A moment hierarchy for spins 1 on a deltoidal hexecontahedron

All 62 sites have spin s = 1. H = Σ J Sᵢ·Sⱼ over 120 bonds:
J = 1 on the path 1–2–…–61, 1–24, 1–40, 2–23, 2–41, 3–20, 4–19, 4–41, 5–42, 6–19, 6–43, 7–16, 8–15, 8–43, 9–44, 10–15, 10–57, 11–58, 12–15, 12–61, 13–30, 14–17, 14–29, 16–19, 18–21, 18–29, 20–23, 22–27, 22–29, 23–26, 24–39, 25–36, 26–35, 28–31, 28–35, 30–61, 32–35, 32–61, 33–60, 34–37, 34–62, 36–39, 38–51, 38–62, 39–50, 40–49, 41–48, 42–47, 43–46, 44–57, 45–54, 46–53, 48–53, 50–53, 52–55, 52–62, 54–57, 56–59, 56–62, 58–61, 60–62
It has 3.8×10²⁹ states and 120 site symmetries. Enclose its ground-state energy E₀.

Bounds are rounded outwards (lower ones down, upper ones up). Gaps and percentages come from the printed bounds.

Luttinger–Tisza. As a matrix, J + diag(μ) ⪰ 0 for μ = 3 on {1,3,5,7,9,11,13,17,21,25,27,31,33,37,45,47,49,51,55,59}, 4 on {2,4,6,8,10,12,14,16,18,20,22,24,26,28,30,32,34,36,38,40,42,44,46,48,50,52,54,56,58,60} and 5 on {15,19,23,29,35,39,41,43,53,57,61,62}. Then H + ½Σ μSᵢ² is a sum of squares, and E₀ ≥ −½Σ μ s(s+1) = −½(20×3×2 + 30×4×2 + 12×5×2) ≥ −240.00. With s² instead, unentangled states have ⟨H⟩ ≥ −120.00.

Or split H into solvable pieces and their symmetry images, and add up the minima. S(A) sums the spins on the sites A:
  S₂·S(1,3,23,41) ≥ −1×(4 + 1) = −5 [30 images]
So E₀ ≥ −30×5 = −150. Luttinger–Tisza's optimum would make S₂·S(1,3,23,41) ≈ −8.0, below its minimum.

Matrix-product states of spin 2 keeping 10, 30, 100 and 300 multiplets (370 s) certify E₀ ≤ −126.48, −131.66, −138.88 and −139.93. From below, minimize ⟨H⟩ over moments that obey ⟨O†O⟩ ≥ 0 for O in a growing span of operators, and two commutator conditions that any ground state meets. Quadratics are Sᵢ·Sⱼ, Sᵢ×Sⱼ and the symmetric traceless tensors SᵢᵃSⱼᵇ (also with i = j). Gaps are relative to the best trial energy, −139.93:
  the identity and the 62 spins, which is Luttinger–Tisza with the best μ (32 moments, <0.1 s): E₀ ≥ −240.00, gap 72%
  + quadratics on the 120 bonds (355 moments, 0.7 s): E₀ ≥ −145.01, gap 3.6%
  + quadratics on 360 pairs within distance 2 (1937 moments, 13 s): E₀ ≥ −142.62, gap 1.9%
  + ⟨[H, Sᵢ·Sⱼ×Sₖ]⟩ = 0 on connected sites (1937 moments, 14 s): no gain at this precision
  + ⟨[O†, [H, O]]⟩ ≥ 0 on bonds (1937 moments, 16 s): no gain at this precision
So −2.301 ≤ E₀/62 ≤ −2.256. Entanglement gains at least −120 + 139.93 = 19.93, and the enclosure's width, 2.69, is 13% of that.

The quadratics gain 97.38 in reaching −142.62. That bound falls to −151.31 (9% of the gain lost) without Sᵢ·Sⱼ, falls to −182.78 (41% of the gain lost) without Sᵢ×Sⱼ and barely changes without the tensors.

Uncertified mean ⟨Sᵢ·Sⱼ⟩ in the last relaxation (trial state in brackets), for 660 of the 1891 pairs:
  distance 1: −1.244 (−1.217) on 60 pairs like 1–2, −1.133 (−1.115) on 60 pairs like 2–23
  distance 2: 0.882 (0.884) on 30 pairs like 1–3, 0.915 (0.916) on 60 pairs like 1–23, 0.905 (0.909) on 60 pairs like 2–4, 0.827 (0.839) on 60 pairs like 2–22, 0.847 (0.857) on 30 pairs like 15–19
  distance 3: −0.857 (−0.851) on 120 pairs like 1–4
  distance 4: 0.824 (0.808) on 60 pairs like 1–5
  distance 5: −0.814 (−0.789) on 120 pairs like 1–6
The pieces' gap of 7.2% arises as the trial state's unrounded correlations give S₂·S(1,3,23,41) ≈ −4.66 against −5.

With ⟨H⟩ at most the trial energy, quadratics and commutators certify that in any ground state ⟨Sᵢ·Sⱼ⟩, averaged over the 60 pairs like 2–23, is in [−1.163, −1.057], below the unentangled limit −1. Likewise S(S+1) ≤ 74.7, so the total spin is at most 8. As no loop is frustrated, Lieb–Mattis does better, and gives exactly 2.